A Lovász matrix for six Pauli strings on two qubits

Each site has a spin ½ with Pauli matrices X, Y, Z, and a string is a product of these. Enclose the lowest eigenvalue E₀ of
  (a) H = −2Y₁ + 3X₂ − 4Z₂ − 3X₁X₂ + 4Z₁Z₂ − Y₁Z₂
  (b) H = 3Y₁ + X₂ + 2Z₂ + 2X₁X₂ + 2Z₁Z₂ − Y₁Z₂

Bounds are rounded outwards (lower ones down, upper ones up). Percentages come from the rounded numbers as printed.

(a) These terms anticommute:
  Y₁ with X₁X₂, Z₁Z₂
  X₂ with Z₂, Z₁Z₂, Y₁Z₂
  Z₂ with X₁X₂
  Z₁Z₂ with Y₁Z₂
On any set of mutually anticommuting strings P, Σ⟨P⟩² ≤ 1, because the operator Σ⟨P⟩P has the mean Σ⟨P⟩² and squares to that same number. These inequalities can be added with weights. The weighted sets
  1 × {X₂, Z₂}
  5 × {Z₂, X₁X₂}
  3 × {Y₁, Z₁Z₂}
  4 × {X₂, Z₁Z₂, Y₁Z₂}
add up to 3⟨Y₁⟩² + 5⟨X₂⟩² + 6⟨Z₂⟩² + 5⟨X₁X₂⟩² + 7⟨Z₁Z₂⟩² + 4⟨Y₁Z₂⟩² ≤ 13. By Cauchy–Schwarz, with each squared coupling divided by its coefficient in that sum,
  ⟨H⟩² ≤ 13·(4/3 + 9/5 + 16/6 + 9/5 + 16/7 + 1/4) = 18447/140,
so E₀ ≥ −11.4789.

The strings X₂, Z₂, X₁X₂, Y₁, Z₁Z₂ form an odd cycle in which only neighbours anticommute, so such sets need not be optimal. Write H = Σ hₖPₖ, in the order of H's terms. For a real symmetric N ⪰ 0, the operator Σ NₖₗPₖPₗ is a sum of squares, and the entries of anticommuting pairs drop out of it. With Nₖₗ = −2hₖhₗ for commuting pairs, take N =
  [20, 12, −16, 2, −8, −4]
  [12, 20, 5, 18, 13, −7]
  [−16, 5, 37, 18, 32, −8]
  [2, 18, 18, 24, 24, −6]
  [−8, 13, 32, 24, 33, −8]
  [−4, −7, −8, −6, −8, 8]
It is positive semidefinite, since
  xᵀNx = (1/8)(−4x₁ − 7x₂ − 8x₃ − 6x₄ − 8x₅ + 8x₆)² + (1/25)(−12x₁ + 6x₂ + 24x₃ + 18x₄ + 25x₅)² + (1/3725)(−212x₁ − 194x₂ + 149x₃ − 132x₄)² + (1/15496)(52x₁ + 101x₂ + 38x₄)² + (1/299)(17x₂ + 23x₄)² + (65/92)x₂².
All cross terms cancel in 2H² + Σ NₖₗPₖPₗ = 2·55 + 142. So H² ≤ 126 and E₀ ≥ −3√14 ≥ −11.2250.

For an upper bound, take the state (unnormalized, with Z = 1 on ↑):
  (1 + 2i)|↑↑⟩ + (−2 − i)|↑↓⟩ − 6|↓↑⟩ + |↓↓⟩ on sites 1 and 2, with ⟨Y₁⟩ = ⟨X₁X₂⟩ = 26/47, ⟨X₂⟩ = −20/47, ⟨Z₂⟩ = 35/47, ⟨Y₁Z₂⟩ = 22/47, ⟨Z₁Z₂⟩ = −35/47
This gives ⟨H⟩ = −2·(26/47) + 3·(−20/47) − 4·(35/47) − 3·(26/47) + 4·(−35/47) − 22/47 = −492/47 ≤ −10.4680.

Hence −11.2250 ≤ E₀ ≤ −10.4680, a gap of 7.2% of the trial energy's depth below the spectrum's mean (at 0). Numerically (uncertified) E₀ ≈ −10.5262, so the lower bound has 92% of the slack.

(b) The weighted sets
  4 × {Y₁, X₁X₂}
  1 × {X₂, Z₂}
  5 × {Z₂, X₁X₂}
  5 × {Y₁, Z₁Z₂}
  4 × {X₂, Z₁Z₂, Y₁Z₂}
add up to 9⟨Y₁⟩² + 5⟨X₂⟩² + 6⟨Z₂⟩² + 9⟨X₁X₂⟩² + 9⟨Z₁Z₂⟩² + 4⟨Y₁Z₂⟩² ≤ 19. By Cauchy–Schwarz,
  ⟨H⟩² ≤ 19·(9/9 + 1/5 + 4/6 + 4/9 + 4/9 + 1/4) = 10279/180,
so E₀ ≥ −7.5569.

With Nₖₗ = −2hₖhₗ for commuting pairs, take N =
  [20, −6, −12, 0, 3, 6]
  [−6, 4, 1, −4, 3, −4]
  [−12, 1, 16, 5, −8, 4]
  [0, −4, 5, 8, −8, 4]
  [3, 3, −8, −8, 9, −4]
  [6, −4, 4, 4, −4, 9]
It is positive semidefinite, since
  xᵀNx = (1/8)(−4x₂ + 5x₃ + 8x₄ − 8x₅ + 4x₆)² + (3x₁ − x₂ − 3x₃ + x₅)² + (1/4)(−6x₁ + 2x₂ + x₃ − 4x₆)² + (1/8)(4x₁ − 3x₃)² + (5/2)(x₃ + x₆)² + (1/2)x₆².
All cross terms cancel in 2H² + Σ NₖₗPₖPₗ = 2·23 + 66. So H² ≤ 56 and E₀ ≥ −2√14 ≥ −7.4834.

For an upper bound, take the state:
  |↑↑⟩ − 7|↑↓⟩ + (2 − i)|↓↑⟩ + (−1 + 4i)|↓↓⟩ on sites 1 and 2, with ⟨Y₁⟩ = −29/36, ⟨X₂⟩ = −13/36, ⟨Z₂⟩ = −5/6, ⟨X₁X₂⟩ = −5/12, ⟨Y₁Z₂⟩ = 3/4, ⟨Z₁Z₂⟩ = −1/2
This gives ⟨H⟩ = 3·(−29/36) − 13/36 + 2·(−5/6) + 2·(−5/12) + 2·(−1/2) − 3/4 = −253/36 ≤ −7.0277.

Hence −7.4834 ≤ E₀ ≤ −7.0277, a gap of 6.5% of the trial energy's depth below the spectrum's mean (at 0). Numerically E₀ ≈ −7.0744, so the lower bound has 90% of the slack.